Testing a 2-RDM bound against second-order perturbation theory: 10 electrons in 8 orbitals of thiirene with its C2–H5 bond stretched to 2.55 Å

Thiirene (C₂H₂S, SMILES C1=CS1, with its heavy atoms numbered from the left), with its C2–H5 bond stretched from 1.06 to 2.55 Å. Bond lengths in Å: C1–C2 1.28; C2–S 1.84. We keep 10 electrons in 8 localized RHF/cc-pVDZ orbitals, and freeze the other 20. Filled in the mean field: 1 = s(S), 2 = σ(S–C2–H5), 3 = σ(C2–H5), 4 = π(C1–C2), 5 = p(S). Empty: 6 = σ*(C2–H5), 7 = π*(C1–C2), 8 = σ*(C2–S).

H = Σ h_pq E_pq + ½ Σ (pq|rs)(E_pq E_rs − δ_qr E_ps), where E_pq = a_p†a_q + b_p†b_q, and a and b annihilate up and down electrons. Our bounds are for this finite model, defined by these rounded integrals, with h_pq = h_qp, (pq|rs) = (qp|rs) = (rs|pq) and all others zero. Repulsion integrals under 15 were replaced by their mean field. All energies are in millihartree.
h11 = −3672, h22 = −3652, h33 = −3041, h44 = −3202, h55 = −3305, h66 = −2535, h77 = −2935, h88 = −3289, h12 = −169, h13 = −20, h18 = 205, h23 = −454, h26 = 413, h28 = −27, h36 = −493, h38 = −120, h45 = −91, h47 = 280, h68 = −87
(11|11) = 558, (11|22) = 342, (11|33) = 196, (11|44) = 234, (11|55) = 473, (11|66) = 191, (11|77) = 229, (11|88) = 361, (22|22) = 452, (22|33) = 339, (22|44) = 337, (22|55) = 347, (22|66) = 292, (22|77) = 347, (22|88) = 444, (33|33) = 458, (33|44) = 325, (33|55) = 209, (33|66) = 395, (33|77) = 365, (33|88) = 366, (44|44) = 477, (44|55) = 257, (44|66) = 264, (44|77) = 477, (44|88) = 374, (55|55) = 477, (55|66) = 195, (55|77) = 250, (55|88) = 352, (66|66) = 431, (66|77) = 290, (66|88) = 293, (77|77) = 508, (77|88) = 396, (88|88) = 492
(12|12) = 31, (15|15) = 98, (18|18) = 45, (23|23) = 52, (25|25) = 17, (26|26) = 50, (28|28) = 107, (34|34) = 20, (36|36) = 133, (37|37) = 38, (38|38) = 33, (47|47) = 137, (58|58) = 15, (68|68) = 25, (78|78) = 16
(11|18) = 26, (11|23) = 53, (11|26) = −70, (11|28) = −92, (11|36) = 19, (11|68) = 42, (22|12) = 34, (22|18) = −49, (22|23) = 73, (22|26) = −49, (22|28) = 22, (22|36) = 52, (22|38) = 33, (22|47) = −54, (33|18) = −36, (33|28) = 93, (33|36) = 94, (33|38) = 18, (33|47) = −99, (33|68) = −27, (44|18) = −31, (44|23) = 34, (44|26) = −38, (44|28) = 70, (44|36) = 90, (44|38) = 18, (44|68) = −27, (55|23) = 53, (55|26) = −64, (55|28) = −71, (55|36) = 24, (55|68) = 32, (66|18) = −23, (66|23) = −30, (66|26) = 51, (66|28) = 53, (66|47) = −63, (66|68) = −26, (77|18) = −33, (77|23) = 39, (77|26) = −35, (77|28) = 86, (77|36) = 111, (77|38) = 24, (77|68) = −30, (88|12) = 16, (88|18) = −37, (88|23) = 74, (88|26) = −62, (88|28) = 56, (88|36) = 101, (88|38) = 34, (88|47) = −77
(12|16) = −16, (12|18) = −33, (23|26) = −30, (23|36) = 37, (23|38) = 28, (23|47) = −15, (23|68) = 18, (26|36) = −47, (28|36) = 50, (28|38) = 22, (28|47) = −49, (28|68) = −31, (34|37) = −26, (34|67) = −15, (36|47) = −49, (36|68) = −15, (37|67) = 21

To see why a bound on the energy E of the lowest singlet is loose, we weaken the correlation. Let F = Σ ε_p n_p, where ε is the diagonal of the Fock matrix, and replace H by F + λ(H − F). Does the bound get the energy right to second order in λ, and which conditions make it do so? The variational 2-RDM (two-electron reduced density matrix) lower bound, or bootstrap, is a semidefinite program. Its unknowns are the one- and two-body moments (expectation values), and it minimizes ⟨H⟩ under conditions that the true state meets. The moments that it finds, the minimizer, need not be those of any state. They can be taken real, and averaged over spin rotations and the changes of orbitals' signs that leave H unchanged. We start with the sum rules ⟨N⟩ = 10, ⟨E_pq N⟩ = 10⟨E_pq⟩ and ⟨S²⟩ = 0, and with ⟨O†O⟩ ≥ 0 for every O that removes two electrons (the P condition), adds two (Q) or moves one (G). At each step we try further conditions, shortlist them by their results, and from that list keep the cheapest that gains at least two thirds as much as the best, as λ → 0 when we aim at weak coupling and otherwise at λ = 1.

For orbital 1, say, α1 = a1†a1, β1 = b1†b1, α1′ = 1 − α1, n1 = E11, m1 = 2 − n1, S1 is its spin, and z1, s1 and d1 project on zero, single and double occupation. A configuration lists the number of electrons in each orbital. The upper bound comes from a trial state, here the lowest singlet eigenvector, at −19637.416. Its main configurations, with their weights rounded down, are 22222000 81.2%, 22022200 6.7%, 21122200 3.5%, 22202020 2.7%, 22122100 1.0%, 20222200 0.82%. Numbers are computed in floating point unless they are called proved. Proved bounds are rounded outwards. Unproved energies and gains can be off by 1 in their last digit, as we round them so that they add up. Working uses the printed numbers, an expectation value given without working uses the unrounded moments, and a 0 may be a small number rounded.

The ε_p = h_pp + Σ_i [2(pp|ii) − (pi|pi)], summed over filled i, are −753, −570, −517, −439, −371, −44, 226 and 305. The mean-field determinant has ⟨H⟩ = −19522.
Second-order perturbation theory lowers the energy by λ² times the sum over excitations of a squared matrix element divided by the rise in F. That is 133²/946 ≈ 18.70 for 33→66, 137²/1330 ≈ 14.11 for 44→77, 4·49²/1138 ≈ 8.44 for 34→67, 4·50²/1348 ≈ 7.42 for 23→68, 107²/1750 ≈ 6.54 for 22→88, 4·49²/1540 ≈ 6.24 for 24→78, 2·47²/999 ≈ 4.42 for 23→66, 50²/1052 ≈ 2.38 for 22→66 and 3.34 for the rest, which add up to 71.59.

At λ = 1, ½ and ¼, the lowest singlet's energy less the determinant's, divided by λ², is −115.416, −85.042 and −77.193. The gaps that P, Q and G leave, divided by λ², are 16.174, 5.329 and 4.034. Their limit as λ → 0 comes from another semidefinite program, for the first- and second-order changes in the moments, and is 3.344. It isn't zero, so P, Q and G get even the second-order energy wrong.

Step 1. We aim at weak coupling, and look at λ = ¼, with the lowest eigenvector there as the trial state. We show a few of the moments, rounded, in units of 10⁻⁵. We mostly pick ones that differ a lot from the trial state's, or that a test below depends on.
moment | meaning | trial state | minimizer
d7 | π*(C1–C2) doubly occupied | 86 | 106
m3m4 | holes in σ(C2–H5) times holes in π(C1–C2) | 46 | 186
m3n7 | holes in σ(C2–H5) times electrons in π*(C1–C2) | 65 | 220
m4n7 | holes in π(C1–C2) times electrons in π*(C1–C2) | 397 | 447
S4·S7 | spin correlation of π(C1–C2) and π*(C1–C2) | −53 | −50
E43² | a pair from σ(C2–H5) to π(C1–C2) | 37 | 74
E73² | a pair from σ(C2–H5) to π*(C1–C2) | −1350 | −2994
Against the trial state, the minimizer changes the terms of H that move no electrons by +0.264. Among the others, it saves most on moving a pair from σ(C2–H5) to π*(C1–C2) (−0.156), then two electrons from σ(C2–H5) and π(C1–C2) to σ*(C2–H5) and π*(C1–C2) (−0.056), then a pair from σ(C2–H5) to σ*(C2–S) (−0.056).
With K = n6 + n7 + n8 electrons excited, ⟨K(K − 1)⟩/⟨K⟩ would be 1 for double excitations alone. It is 1.00 in the trial state and 1.56 in the minimizer, whose excitations come in larger bunches.

To leading order, a double excitation's probability is the square of its amplitude, the moment that moves two electrons from given filled to given empty spin orbitals. So the sum of those squares, divided by half the number of excited electrons, should be at most 1 to that order. It is 0.995 in the trial state and 1.061 in the minimizer, which gets more amplitude than it pays for in excited electrons.

To find the numbered tests, we scan thousands of simple inequalities at the minimizer, and pick a few that it breaks, favouring short ones with a large estimated gain.

Erdahl's T1 condition is ⟨O†O + OO†⟩ ≥ 0 for any sum O of products of three annihilators. The three-body terms cancel.
(1) This tests the amplitude for moving a pair from σ(C2–H5) to π(C1–C2) with the T1 operators u = a4b4a7 and v = a3b3a7, writing (u,v) for ⟨u†v + vu†⟩.
(u,u) = ⟨α4β4α7 + α4′β4′α7′⟩ = ⟨½ n7 + z4 − ½ m4n7⟩ = ½(262) + 83 − ½(447) = −9.5, which is already impossible
(v,v) = ⟨α3β3α7 + α3′β3′α7′⟩ = ⟨½ n7 + z3 − ½ m3n7⟩ = ½(262) + 183 − ½(220) = 204
(u,v) = ⟨a4†b4†b3a3⟩ = ⟨½ E43²⟩ = ½(74) = 37
For O = 8u − v, (O,O) = 64(−9.5) + 204 − 16(37) = −996, which is impossible. The trial state gives 247.

(2) An odd number of electrons in π(C1–C2) leaves a net spin. With Y = m4 − 1 and T = S4 + 2 S7, Y + 2Tz is odd, so its square is at least 1, and averaging over rotations gives 3Y² + 4T² ≥ 3.
⟨Y²⟩ = ⟨1 − m4 + 2 z4⟩ = 100000 − 257 + 2(83) = 99909
⟨T²⟩ = ⟨¾ s4 + 3 s7 + 4 S4·S7⟩ = ¾(91) + 3(50) + 4(−50) = 18.25
⟨3Y² + 4T² − 3⟩ = 3(99909) + 4(18.25) − 300000 = −200, which is impossible. The trial state gives 1.1.

T2 is like T1, but for products of a creator followed by two annihilators. T2′ extends T2 by letting each of its two squares add its own single annihilators, on any of the same orbitals, to O. Braces limit O to some orbitals. Three sets in braces give the orbitals for each of O's three factors. Doublet or quartet limits O to that spin.
A condition's cost is its number of Lagrange multipliers: one for an equation or inequality, and r(r + 1)/2 for each spin block with r rows, which makes 6304 for P, Q and G.
Several candidates are chosen in advance, with each factor on all the filled or all the empty orbitals. They include two blocks of T2′ that we already expect, together, to get the second order right. To search for good orbitals for another condition, we estimate the gains of many choices at the λ that we look at, solve with up to three of the most promising, and list the best at that λ. Other candidates may just take the orbitals of a numbered test. In all we solve with 17 conditions, and list 13.
condition | cost | gap/λ² at 1 | at ½ | at ¼ | as λ → 0
(2) alone | 1 | 16.174 | 4.953 | 3.465 | 2.647
T1 on {3,4,7} | 37 | 14.958 | 4.611 | 3.457 | 2.868
T2′ on {4,7}†{3,4}{3,7} | 231 | 16.025 | 4.048 | 3.011 | 2.486
T1 on {2,3,8}{2,6,7,8}{3,6,7,8} | 796 | 11.417 | 3.263 | 2.106 | 1.653
quartet T2 on {2,3,6}†{2,4,6,7,8}{3,4,6,7,8} | 1035 | 12.380 | 3.194 | 2.121 | 1.677
T1 on {1,2,3,4,5}{6,7,8}{6,7,8} | 1155 | 14.827 | 4.051 | 2.808 | 2.330
T2 on {1,2,3,4,5}†{6,7,8}{6,7,8} | 1155 | 16.174 | 5.329 | 4.034 | 3.344
T2′ on {1,2,3,4,5}†{6,7,8}{6,7,8} | 2011 | 16.090 | 3.605 | 1.851 | 0.848
T2′ on {2,3,4,6}†{3,8}{2,6,7} | 2130 | 14.364 | 3.352 | 2.394 | 2.007
T2′ on {6,7,8}†{1,2,3,4,5}{1,2,3,4,5} | 4651 | 16.088 | 3.340 | 1.583 | 0.707
T2 on {6,7,8}†{1,2,3,4,5}{6,7,8} | 5130 | 14.165 | 3.283 | 2.009 | 1.522
T2′ on {1,2,3,4,5}†{6,7,8}{6,7,8} plus T2′ on {6,7,8}†{1,2,3,4,5}{1,2,3,4,5} | 6662 | 16.046 | 2.772 | 1.041 | 0.000
doublet T1 | 14196 | 4.933 | 1.465 | 1.029 | 0.917
The cheapest that gets the second order right, to these digits, is T2′ on {1,2,3,4,5}†{6,7,8}{6,7,8} plus T2′ on {6,7,8}†{1,2,3,4,5}{1,2,3,4,5}. We keep T2′ on {1,2,3,4,5}†{6,7,8}{6,7,8}.

Step 2. We aim at weak coupling, and look at λ = ¼, with the lowest eigenvector there as the trial state. The unit is now 10⁻⁶.
moment | meaning | trial state | minimizer
d8 | σ*(C2–S) doubly occupied | 351 | 416
m3m4 | holes in σ(C2–H5) times holes in π(C1–C2) | 464 | 1992
m3n7 | holes in σ(C2–H5) times electrons in π*(C1–C2) | 648 | 2026
n7n8 | electrons in π*(C1–C2) times electrons in σ*(C2–S) | 255 | 1122
E73² | a pair from σ(C2–H5) to π*(C1–C2) | −13499 | −18715
⟨K(K − 1)⟩/⟨K⟩ is 1.50, against 1.00 in the trial state.

The ratio of squared amplitudes to excited pairs is now 0.992.

(3) This tests the spins and occupations of σ(S–C2–H5), π*(C1–C2) and σ*(C2–S) with the T2 operators u = E72a8 and v = E78a2.
(u,u) = ⟨n8 + ½ m2n7 − ½ m2n8 − ½ n7n8 − 2 S2·S7⟩ = 1271 + ½(447) − ½(1918) − ½(1122) − 2(−13) = 0.5
(v,v) = ⟨n8 + ½ m2n7 − ½ m2n8 − ½ n7n8 − 2 S7·S8⟩ = 1271 + ½(447) − ½(1918) − ½(1122) − 2(13) = −51.5, which is already impossible
(u,v) = ⟨−½ n8 − ¼ m2n7 + ¼ m2n8 + ¼ n7n8 + S2·S7 − S2·S8 + S7·S8⟩ = −½(1271) − ¼(447) + ¼(1918) + ¼(1122) + (−13) − (−425) + 13 ≈ 438
For O = u − v, (O,O) = 0.5 + (−51.5) − 2(438) = −927, which is impossible. The trial state gives 468.

(4) The spin of σ(S–C2–H5) can couple to σ*(C2–S) only while that holds one electron, and S2·S8 is −¾ in a singlet and ¼ in a triplet. So S2·S8 ≥ −¾ s8.
⟨¾ s8 + S2·S8⟩ = ¾(439) + (−425) ≈ −96, which is impossible. The trial state gives 1.3.

We can ask that a few orbitals have a positive reduced density matrix, with only the electron numbers and spins that the other orbitals can complete. Its higher moments are new unknowns, shared with any other condition on those orbitals.
We solve with 12 conditions, and list 8.
condition | cost | gap/λ² at 1 | at ½ | at ¼ | as λ → 0
density matrix of {2,8} | 15 | 16.090 | 3.374 | 1.630 | 0.606
T2 on {2,7,8} | 423 | 15.999 | 3.285 | 1.599 | 0.606
T1 on {1,2,3,4,5}{6,7,8}{6,7,8} | 1155 | 14.707 | 3.120 | 1.557 | 0.760
T1 on {2,3,6}{4,6,7,8}{2,3,4,7,8} | 2020 | 8.452 | 1.716 | 0.908 | 0.559
T2′ on {2,3,6,8} | 2928 | 11.676 | 2.282 | 1.019 | 0.342
T2′ on {3,4,6,7}†{3,4}{2,3,4,6,7} | 3181 | 11.844 | 2.401 | 1.314 | 0.694
doublet T2 on {3,4,6,7}†{3,6,7}{2,3,4,6,7} | 3570 | 12.877 | 2.592 | 1.439 | 0.794
T2′ on {6,7,8}†{1,2,3,4,5}{1,2,3,4,5} | 4651 | 16.046 | 2.772 | 1.041 | 0.000
The cheapest that gets the second order right, to these digits, is T2′ on {6,7,8}†{1,2,3,4,5}{1,2,3,4,5}. We keep T2′ on {6,7,8}†{1,2,3,4,5}{1,2,3,4,5}.

Step 3. We aim at full strength, and look at λ = 1. The unit is now 10⁻³.
moment | meaning | trial state | minimizer
m5 | holes in p(S) | 2 | 182
m4n7 | holes in π(C1–C2) times electrons in π*(C1–C2) | 147 | 200
m5n7 | holes in p(S) times electrons in π*(C1–C2) | 3 | 35
S5·S6 | spin correlation of p(S) and σ*(C2–H5) | 0 | −112
E54 | an electron from π(C1–C2) to p(S) | 11 | 153
Against the trial state, the minimizer changes the terms of H that move no electrons by +57.77. Among the others, it saves most on moving an electron from π(C1–C2) to p(S) (−25.86), then an electron from σ(S–C2–H5) to σ*(C2–S) (−14.06), then an electron from σ(S–C2–H5) to σ*(C2–H5) (−12.31).

(5) X = m4 + m5 − n7, or 4 less the electrons in π(C1–C2), p(S) and π*(C1–C2), takes integer values, so X² ≥ X.
⟨X⟩ = ⟨m4 + m5 − n7⟩ = 208 + 182 − 110 = 280
⟨X²⟩ = ⟨m4 + m5 + n7 + 2 z4 + 2 z5 + 2 d7 + 2 m4m5 − 2 m4n7 − 2 m5n7⟩ = 208 + 182 + 110 + 2(40) + 2(1) + 2(49) + 2(7) − 2(200) − 2(35) = 224
⟨½X(X − 1)⟩ = ½(224) − ½(280) = −28, which is impossible. The trial state gives 2.3.

(6) An odd number of electrons in p(S) and π*(C1–C2) leaves a net spin. With Y = 2 m4 + m5 − n7 − 1 and T = S5 − S7, Y + 2Tz is odd, so 3Y² + 4T² ≥ 3.
⟨Y²⟩ = ⟨1 − m5 + 3 n7 + 8 z4 + 2 z5 + 2 d7 + 4 m4m5 − 4 m4n7 − 2 m5n7⟩ = 1000 − 182 + 3(110) + 8(40) + 2(1) + 2(49) + 4(7) − 4(200) − 2(35) = 726
⟨T²⟩ = ⟨¾ s5 + ¾ s7 − 2 S5·S7⟩ = ¾(180) + ¾(11) − 2(2) ≈ 139
⟨3Y² + 4T² − 3⟩ = 3(726) + 4(139) − 3000 = −266, which is impossible. The trial state gives 20.8.

We solve with 11 conditions, and list 8.
condition | cost | gap/λ² at 1 | at ½ | at ¼ | as λ → 0
(6) alone | 1 | 15.318 | 2.770 | 1.041 | 0.000
(5) for every choice of orbitals | 56 | 15.164 | 2.772 | 1.041 | 0.000
density matrix of {2,3,6,8} | 902 | 9.662 | 1.445 | 0.382 | 0.000
T1 on {1,2,3,4,5}{1,2,3,4,5}{6,7,8} | 3315 | 13.986 | 2.419 | 0.850 | 0.000
T2 on {6,7,8}†{1,2,3,4,5}{6,7,8} | 5130 | 14.111 | 2.347 | 0.834 | 0.000
T2′ on {2,3,4,6,7,8}†{3,4,6}{3,4,7} | 5322 | 10.483 | 1.718 | 0.695 | 0.000
T1 on {2,3,4,5,6,7,8} | 6958 | 5.560 | 1.063 | 0.378 | 0.000
T2 on {1,2,3,4,5}†{1,2,3,4,5}{6,7,8} | 14175 | 14.231 | 2.295 | 0.803 | 0.000
We keep T1 on {2,3,4,5,6,7,8}.

Step 4. We aim at full strength, and look at λ = 1. The unit is now 10⁻⁴.
moment | meaning | trial state | minimizer
m5 | holes in p(S) | 20 | 435
n6 | electrons in σ*(C2–H5) | 2635 | 3276
S5·S6 | spin correlation of p(S) and σ*(C2–H5) | 0 | −228
E54 | an electron from π(C1–C2) to p(S) | 109 | 434
E82 | an electron from σ(S–C2–H5) to σ*(C2–S) | 476 | 351
Against the trial state, the minimizer changes the terms of H that move no electrons by +21.83. Among the others, it saves most on moving an electron from π(C1–C2) to p(S) (−5.92), then an electron from σ(S–C2–H5) to σ*(C2–S) (−4.34), then an electron from σ(S–C2–H5) to σ*(C2–H5) (−3.28).

We solve with 5 conditions, and list 4.
condition | cost | gap/λ² at 1 | at ½ | at ¼ | as λ → 0
density matrix of {2,3,6,8} | 902 | 4.619 | 0.647 | 0.143 | 0.000
T1 on {2,3,7,8}{1,2,4,6,8}{1,3,4,5,6,7,8} | 10917 | 5.076 | 1.009 | 0.362 | 0.000
T2′ on {2,3,4,6,7,8}†{3,6,8}{2,3,6,7,8} | 11076 | 4.566 | 0.663 | 0.170 | 0.000
T2 on {1,2,3,4,5}†{1,2,3,4,5}{6,7,8} | 14175 | 5.526 | 1.022 | 0.335 | 0.000
We keep the density matrix of {2,3,6,8}.

At λ = 1 the gap is now 4.619, and the error in the second-order energy has gone from 3.344 to 0.000. Leaving out each addition in turn would lose 0.043, 0.000, 5.043 and 0.941 at λ = 1. For comparison, P, Q and G would leave 4.787 with all of T1 at a cost of 15792, or 0.860 with all of T2′ at a cost of 164856.

For the conditions that we kept, the Lagrange multipliers write H as a constant plus terms with nonnegative expectation values (a sum-of-squares certificate, too long to print). Rounding them and the trial state, checking in exact arithmetic and rounding the result outwards proves −19642.035 ≤ E ≤ −19637.415.
Evaluating the certificate in the trial state shows where the remaining gap is, rounded so as to add up: 0.069 in P, 0.727 in Q, 1.870 in G, 0.083 in T2′ on {1,2,3,4,5}†{6,7,8}{6,7,8}, 1.349 in T1 on {2,3,4,5,6,7,8} and 0.521 in the density matrix of {2,3,6,8}. The other condition has under 0.001.